Which of P, Q, G, T1 and T2 are needed: the valence electrons of CAs at 2.20 Å

CAs, with its nuclei 2.20 Å apart along z. We keep 9 electrons in 8 atom-centred combinations of ROHF/def2-TZVP orbitals of the doublet, and freeze the other 30. They are 1 = s(C), 2 = s(As), 3 = px(C), 4 = px(As), 5 = py(C), 6 = py(As), 7 = p(C→As), 8 = p(As→C).

H = Σ h_pq E_pq + ½ Σ (pq|rs)(E_pq E_rs − δ_qr E_ps), where E_pq = a_p†a_q + b_p†b_q, and a and b annihilate up and down electrons. Our bounds are for this finite model, defined by these rounded integrals, with h_pq = h_qp, (pq|rs) = (qp|rs) = (rs|pq) and all others zero. Repulsion integrals under 4 were replaced by their mean field. All energies are in millihartree.
h11 = −3539, h22 = −3181, h33 = −3087, h44 = −2605, h55 = −3087, h66 = −2605, h77 = −3119, h88 = −2696, h12 = −27, h17 = −179, h18 = −168, h27 = −89, h28 = −206, h34 = −7, h56 = −7, h78 = −155
(11|11) = 625, (11|22) = 256, (11|33) = 577, (11|44) = 238, (11|55) = 577, (11|66) = 238, (11|77) = 581, (11|88) = 257, (22|22) = 460, (22|33) = 234, (22|44) = 396, (22|55) = 234, (22|66) = 396, (22|77) = 233, (22|88) = 410, (33|33) = 588, (33|44) = 224, (33|55) = 528, (33|66) = 220, (33|77) = 542, (33|88) = 233, (44|44) = 380, (44|55) = 220, (44|66) = 337, (44|77) = 217, (44|88) = 350, (55|55) = 588, (55|66) = 224, (55|77) = 542, (55|88) = 233, (66|66) = 380, (66|77) = 217, (66|88) = 350, (77|77) = 632, (77|88) = 235, (88|88) = 410
(13|13) = 117, (15|15) = 117, (17|17) = 110, (18|18) = 6, (24|24) = 86, (26|26) = 86, (27|27) = 4, (28|28) = 83, (35|35) = 30, (37|37) = 32, (46|46) = 21, (48|48) = 23, (57|57) = 32, (68|68) = 23, (78|78) = 9
(11|12) = −13, (11|17) = 52, (11|18) = 20, (11|27) = −14, (11|28) = 62, (11|34) = −11, (11|56) = −11, (11|78) = 4, (22|12) = −6, (22|17) = 43, (22|18) = −10, (22|27) = 12, (22|28) = 12, (22|78) = 18, (33|12) = −11, (33|17) = 10, (33|18) = 19, (33|27) = −14, (33|28) = 53, (33|34) = −12, (33|56) = −11, (44|12) = −5, (44|17) = 34, (44|18) = −8, (44|27) = 8, (44|28) = 8, (44|78) = 13, (55|12) = −11, (55|17) = 10, (55|18) = 19, (55|27) = −14, (55|28) = 53, (55|34) = −11, (55|56) = −12, (66|12) = −5, (66|17) = 34, (66|18) = −8, (66|27) = 8, (66|28) = 8, (66|78) = 13, (77|12) = −8, (77|17) = −15, (77|18) = 23, (77|27) = −20, (77|28) = 57, (77|34) = −13, (77|56) = −13, (77|78) = −7, (88|17) = 45, (88|18) = −11, (88|27) = 14, (88|28) = −6, (88|78) = 17
(12|17) = −6, (12|28) = −6, (13|14) = −4, (13|24) = 14, (13|37) = −11, (13|38) = 7, (13|47) = 7, (13|48) = 8, (15|16) = −4, (15|26) = 14, (15|57) = −11, (15|58) = 7, (15|67) = 7, (15|68) = 8, (17|27) = 8, (17|28) = 17, (17|34) = 6, (17|56) = 6, (17|78) = 17, (18|28) = 14, (24|38) = 9, (26|58) = 9, (27|78) = 5, (28|34) = 6, (28|56) = 6, (28|78) = 15

We want the energy E of the lowest doublet to within 7. In which order should the standard conditions be added, and which make others redundant? The variational 2-RDM (two-electron reduced density matrix) lower bound, or bootstrap, is a semidefinite program. Its unknowns are the one- and two-body moments (expectation values), and it minimizes ⟨H⟩ under conditions that the true state meets. The moments that it finds, the minimizer, need not be those of any state. They can be taken real, and averaged over spin rotations and the changes of orbitals' signs that leave H unchanged. For an open shell, averaging over rotations makes the program smaller but the bound weaker. They obey the sum rules ⟨N⟩ = 9, ⟨E_pq N⟩ = 9⟨E_pq⟩ and ⟨S²⟩ = ¾. The usual conditions are ⟨O†O⟩ ≥ 0 for every O that removes two electrons (the P condition), adds two (Q) or moves one (G), and each splits into a singlet and a triplet block by the spin of O. We start with Q alone. We leave aside doublet T2, which is by far the largest block. At each step we try several further conditions, and keep the cheapest that meets the target, or else the cheapest that gains at least half as much as the best.

For orbital 1, say, α1 = a1†a1, β1 = b1†b1, α1′ = 1 − α1, n1 = E11, m1 = 2 − n1, q1 = n1 − 1, S1 is its spin, and z1 and s1 project on zero and single occupation. A configuration lists the number of electrons in each orbital. The upper bound comes from a trial state, here the lowest doublet eigenvector, at −16299.574. Its main configurations, with their weights rounded down, are 12111111 17.6%, 22111101 16.3%, 22111110 13.1%, 22021110 7.7%, 22110210 7.7%, 21111111 4.0%. Numbers are computed in floating point unless they are called proved. Proved bounds are rounded outwards. Unproved energies and gains can be off by 1 in their last digit, as we round them so that they add up. Working uses the printed numbers, an expectation value given without working uses the unrounded moments, and a 0 may be a small number rounded.

Step 1. Q alone gives −18138.539, which leaves a gap of 1838.965. We show a few of the moments, rounded, in units of 10⁻³. We mostly pick ones that differ a lot from the trial state's, or that a test below depends on.
moment | meaning | trial state | minimizer
q7 | excess electrons in p(C→As) | −263 | −2302
s7 | p(C→As) singly occupied | 691 | 3267
s8 | p(As→C) singly occupied | 579 | 3041
q7q8 | excess electrons in p(C→As) times excess electrons in p(As→C) | −53 | 13618
S7·S8 | spin correlation of p(C→As) and p(As→C) | 11 | −1623
E72 | an electron from s(As) to p(C→As) | 284 | 327
E71E82 | electrons from s(C) to p(C→As) and from s(As) to p(As→C) | −56 | −2613
Against the trial state, the minimizer changes the terms of H that move no electrons by −1832.46. Among the others, it saves most on moving two electrons from s(C) and s(As) to p(C→As) and p(As→C) (−86.95), then an electron from s(As) to p(C→As) (−74.57), then an electron from s(C) to p(As→C) (−48.74).

To find the numbered tests, we scan thousands of simple inequalities at the minimizer, and pick a few that it breaks, favouring short ones with a large estimated gain.

(1) This tests a diagonal element of P on p(C→As), with u = a7b7.
⟨u†u⟩ = ⟨α7β7⟩ = ⟨½ + ½ q7 − ½ s7⟩ = 500 + ½(−2302) − ½(3267) = −2284.5, which is impossible. The trial state gives 22.8.

(2) This tests the spins and occupations of p(C→As) and p(As→C) with the G operators u = α7′ and v = β8′.
⟨u†u⟩ = ⟨α7′⟩ = ⟨½ − ½ q7⟩ = 500 − ½(−2302) = 1651
⟨v†v⟩ = ⟨β8′⟩ = ⟨½ − ½ q8⟩ = 500 − ½(−2278) = 1639
⟨u†v⟩ = ⟨1 − α7 − β8 + α7β8⟩ = ⟨¼ − ¼ q7 − ¼ q8 + ¼ q7q8 − ⅓ S7·S8⟩ = 250 − ¼(−2302) − ¼(−2278) + ¼(13618) − ⅓(−1623) = 5340.5
For O = u − v, ⟨O†O⟩ = 1651 + 1639 − 2(5340.5) = −7391, which is impossible. The trial state gives 533.

Erdahl's T1 condition is ⟨O†O + OO†⟩ ≥ 0 for any sum O of products of three annihilators. The three-body terms cancel. T2 is like T1, but for products of a creator followed by two annihilators. Doublet or quartet limits O to that spin.
A condition's cost is its number of Lagrange multipliers: one for an equation or inequality, and r(r + 1)/2 for each spin block with r rows, which makes 6304 for P, Q and G. Its least eigenvalue is that of its matrix at the current minimizer, in the moments' units, with a row for each distinct product of operators. Its gain is the rise in the bound when we add it and solve again.
condition | cost | least eigenvalue | gain
singlet P | 666 | −2357 | 365.239
triplet P | 406 | −855 | 355.840
singlet G | 2080 | −8293 | 1708.226
triplet G | 2080 | −4063 | 508.231
doublet T1 | 14196 | −2395 | 1498.562
quartet T1 | 1596 | −880 | 869.826
quartet T2 | 25200 | −4065 | 1370.449
We keep quartet T1, and the gap falls to 969.139.

Step 2.
moment | meaning | trial state | minimizer
s7 | p(C→As) singly occupied | 691 | 1603
q7q8 | excess electrons in p(C→As) times excess electrons in p(As→C) | −53 | 2238
S3·S4 | spin correlation of px(C) and px(As) | −492 | −1382
S7·S8 | spin correlation of p(C→As) and p(As→C) | 11 | −1689
E87 | an electron from p(C→As) to p(As→C) | 342 | 624

(3) An odd number of electrons in px(As), p(C→As) and p(As→C) leaves a net spin. With Y = q4 − q7 + q8 and T = S4 − S7 − S8, Y + 2Tz is odd, so its square is at least 1, and averaging over rotations gives 3Y² + 4T² ≥ 3.
⟨Y²⟩ = ⟨3 − s4 − s7 − s8 − 2 q4q7 + 2 q4q8 − 2 q7q8⟩ = 3000 − 771 − 1603 − 1267 − 2(−108) + 2(−502) − 2(2238) = −5905
⟨T²⟩ = ⟨¾ s4 + ¾ s7 + ¾ s8 − 2 S4·S7 − 2 S4·S8 + 2 S7·S8⟩ = ¾(771) + ¾(1603) + ¾(1267) − 2(340) − 2(156) + 2(−1689) ≈ −1639
⟨3Y² + 4T² − 3⟩ = 3(−5905) + 4(−1639) − 3000 = −27271, which is impossible. The trial state gives 6723.

(4) This tests a diagonal element of T2 on p(C→As) and p(As→C), with u = b8†a7b7, writing (u,v) for ⟨u†v + vu†⟩.
(u,u) = ⟨α7β7β8′ + α7′β7′β8⟩ = ⟨½ − ½ s7 − ½ q7q8⟩ = 500 − ½(1603) − ½(2238) = −1420.5, which is impossible. The trial state gives 181.

condition | cost | least eigenvalue | gain
singlet P | 666 | −1060 | 228.786
triplet P | 406 | −138 | 9.346
singlet G | 2080 | −1873 | 892.126
triplet G | 2080 | −1319 | 188.164
doublet T1 | 14196 | −987 | 651.581
quartet T2 | 25200 | −1278 | 501.628
The last addition has cut the gain of triplet P from 355.840 to 9.346. We keep singlet G, and the gap falls to 77.013.

Step 3.
moment | meaning | trial state | minimizer
m1 | holes in s(C) | 399 | 303
q7 | excess electrons in p(C→As) | −263 | 15
z1 | s(C) empty | 34 | 96
S7·S8 | spin correlation of p(C→As) and p(As→C) | 11 | −268
E87 | an electron from p(C→As) to p(As→C) | 342 | 599

(5) This tests the amplitude for moving an electron from s(C) to p(As→C) with the G operators u = b1†a1 and v = b8†a1.
⟨u†u⟩ = ⟨α1β1′⟩ = ⟨½ m1 − z1⟩ = ½(303) − 96 = 55.5
⟨v†v⟩ = ⟨α1β8′⟩ = ⟨½ − ¼ m1 − ½ q8 + ¼ m1q8 + ⅓ S1·S8⟩ = 500 − ¼(303) − ½(−15) + ¼(69) + ⅓(−127) ≈ 407
⟨u†v⟩ = ⟨−b8†b1 + b8†b1α1′⟩ = ⟨−½ E81 + ½ E81m1⟩ = −½(465) + ½(40) = −212.5
For O = 2u + v, ⟨O†O⟩ = 4(55.5) + 407 + 4(−212.5) = −221, which is impossible. The trial state gives 129.

(6) This tests the amplitude for moving an electron from s(C) to p(As→C) with the T2 operators u = b1†a1a8 and v = b8†a1a8.
(u,u) = ⟨α1β1′α8 + α1′β1α8′⟩ = ⟨½ m1 − z1 + ⅔ S1·S8⟩ = ½(303) − 96 + ⅔(−127) ≈ −29.2, which is already impossible
(v,v) = ⟨α1α8β8′ + α1′α8′β8⟩ = ⟨½ s8 + ⅔ S1·S8⟩ = ½(650) + ⅔(−127) ≈ 240
(u,v) = ⟨b8†b1α1′ − b8†b1α8⟩ = ⟨−½ E81n8 + ½ E81m1⟩ = −½(233) + ½(40) = −96.5
For O = 3u + v, (O,O) = 9(−29.2) + 240 + 6(−96.5) ≈ −602, which is impossible. The trial state gives 167.

condition | cost | least eigenvalue | gain
singlet P | 666 | −95 | 11.058
triplet P | 406 | 6.0 | 0.000
triplet G | 2080 | −124 | 17.801
doublet T1 | 14196 | −104 | 30.416
quartet T2 | 25200 | −138 | 25.053
We keep triplet G, and the gap falls to 59.212.

Step 4.
moment | meaning | trial state | minimizer
q5 | excess electrons in py(C) | −116 | −279
q7 | excess electrons in p(C→As) | −263 | −14
S7·S8 | spin correlation of p(C→As) and p(As→C) | 11 | −213
E87 | an electron from p(C→As) to p(As→C) | 342 | 562
E51² | a pair from s(C) to py(C) | −38 | −132
Against the trial state, the minimizer changes the terms of H that move no electrons by −44.04. Among the others, it saves most on moving an electron from p(C→As) to p(As→C) (−37.78), then an electron from s(C) to p(C→As) (−12.82).

(7) This tests the amplitude for moving an electron from py(C) to py(As) with the P operators u = a5b5, v = a5b6 and w = a1b1.
⟨u†u⟩ = ⟨α5β5⟩ = ⟨½ + ½ q5 − ½ s5⟩ = 500 + ½(−279) − ½(749) = −14, which is already impossible
⟨v†v⟩ = ⟨α5β6⟩ = ⟨¼ + ¼ q5 + ¼ q6 + ¼ q5q6 − ⅓ S5·S6⟩ = 250 + ¼(−279) + ¼(27) + ¼(−120) − ⅓(−419) ≈ 297
⟨w†w⟩ = ⟨α1β1⟩ = ⟨1 − m1 + z1⟩ = 1000 − 351 + 52 = 701
⟨u†v⟩ = ⟨b6†b5α5⟩ = ⟨½ E65 − ½ E65m5⟩ = ½(553) − ½(410) = 71.5
⟨u†w⟩ = ⟨a5†b5†b1a1⟩ = ⟨½ E51²⟩ = ½(−132) = −66
⟨v†w⟩ = ⟨a5†b6†b1a1⟩ = ⟨½ E51E61⟩ = ½(94) = 47
For O = 9u − 2v + w, ⟨O†O⟩ = 81(−14) + 4(297) + 701 − 36(71.5) + 18(−66) − 4(47) = −3195, which is impossible. The trial state gives 1916.

(8) This tests the amplitude for moving an electron from s(C) to p(As→C) with the T1 operators u = a1a5b5, v = a5b5a8 and w = a1b5a6.
(u,u) = ⟨α1α5β5 + α1′α5′β5′⟩ = ⟨½ + ½ q5 − ½ s5 − ½ m1q5⟩ = −7, which is already impossible
(v,v) = ⟨α5β5α8 + α5′β5′α8′⟩ = ⟨½ − ½ s5 + ½ q5q8⟩ = 149
(w,w) = ⟨α1β5α6 + α1′β5′α6′⟩ = ⟨¼ + ¼ q5 + ¼ q6 − ¼ m1q5 − ¼ m1q6 + ¼ q5q6 − ⅓ S1·S5 + ⅓ S1·S6 − ⅓ S5·S6⟩ = 265
(u,v) = ⟨−a8†a1 + a8†a1α5 + a8†a1β5⟩ = ⟨½ E81q5⟩ = −66
(u,w) = ⟨a6†a5α1′ − a6†a5β5⟩ = ⟨−½ E65 + ½ E65m5 + ⅙ E65m1 + ⅙ E61E15⟩ = −42
(v,w) = ⟨a5†a8†a6a1⟩ = ⟨⅙ E51E86 − ⅙ E81E56⟩ = −86
For O = 5u + 2v + w, (O,O) = 25(−7) + 4(149) + 265 + 20(−66) + 10(−42) + 4(−86) = −1398, which is impossible. The trial state gives 788.

condition | cost | least eigenvalue | gain
singlet P | 666 | −65 | 8.302
triplet P | 406 | 4.1 | 0.000
doublet T1 | 14196 | −66 | 23.372
quartet T2 | 25200 | −25 | 7.857
We keep doublet T1, and the gap falls to 35.840.

Step 5.
moment | meaning | trial state | minimizer
m1 | holes in s(C) | 399 | 367
q7 | excess electrons in p(C→As) | −263 | −78
z1 | s(C) empty | 34 | 51
S7·S8 | spin correlation of p(C→As) and p(As→C) | 11 | −134
E87 | an electron from p(C→As) to p(As→C) | 342 | 488

(9) This tests the amplitude for moving an electron from s(C) to p(As→C) with the T2 operators u = b1†a1a8, v = b8†a1a8 and w = b3†a1a4.
(u,u) = ⟨α1β1′α8 + α1′β1α8′⟩ = ⟨½ m1 − z1 + ⅔ S1·S8⟩ = 20
(v,v) = ⟨α1α8β8′ + α1′α8′β8⟩ = ⟨½ s8 + ⅔ S1·S8⟩ = 204
(w,w) = ⟨α1β3′α4 + α1′β3α4′⟩ = ⟨¼ − ¼ q3 + ¼ q4 + ¼ m1q3 − ¼ m1q4 − ¼ q3q4 + ⅓ S1·S3 + ⅓ S1·S4 + ⅓ S3·S4⟩ = 220
(u,v) = ⟨b8†b1α1′ − b8†b1α8⟩ = ⟨−½ E81n8 + ½ E81m1⟩ = −74
(u,w) = ⟨−a8†b3†b1a4⟩ = ⟨−⅓ E31E84 − ⅙ E81E34⟩ = −25
(v,w) = ⟨−a4†b8†b3a8⟩ = ⟨−⅙ E43 − ⅙ E43q8 − ⅓ E83E48⟩ = −5
For O = 8u + 3v + w, (O,O) = 64(20) + 9(204) + 220 + 48(−74) + 16(−25) + 6(−5) = −646, which is impossible. The trial state gives 1047.

condition | cost | least eigenvalue | gain
singlet P | 666 | 0.33 | 0.000
triplet P | 406 | 8.2 | 0.000
quartet T2 | 25200 | −21 | 7.136
We keep quartet T2, and the gap falls to 28.704.

We stop here, at our limit of five steps.

The bound falls short of the target.

T2′ extends T2 by letting each of its two squares add its own single annihilators, on any of the same orbitals, to O.
We are left with singlet Q, triplet Q, quartet T1, singlet G, triplet G, doublet T1 and quartet T2, which cost 46224 and leave 28.704. For comparison, P, Q and G leave 56.275, and all nine blocks leave 28.608. Adding all of T2′ to those, at a cost of 164856, would leave 8.604.

For the member of the multiplet with Sz = S, which S₊ annihilates, instead of the average over rotations, P, Q and G alone would cost 18200 and leave an energy gap of 41.796.

For the conditions that we kept, the Lagrange multipliers write H as a constant plus terms with nonnegative expectation values (a sum-of-squares certificate, too long to print). Rounding them and the trial state, checking in exact arithmetic and rounding the result outwards proves −16328.278 ≤ E ≤ −16299.573.
Evaluating the certificate in the trial state shows where the remaining gap is, rounded so as to add up: 3.038 in singlet Q, 0.093 in triplet Q, 7.070 in singlet G, 0.562 in triplet G, 11.311 in doublet T1 and 6.630 in quartet T2. The other condition has under 0.001.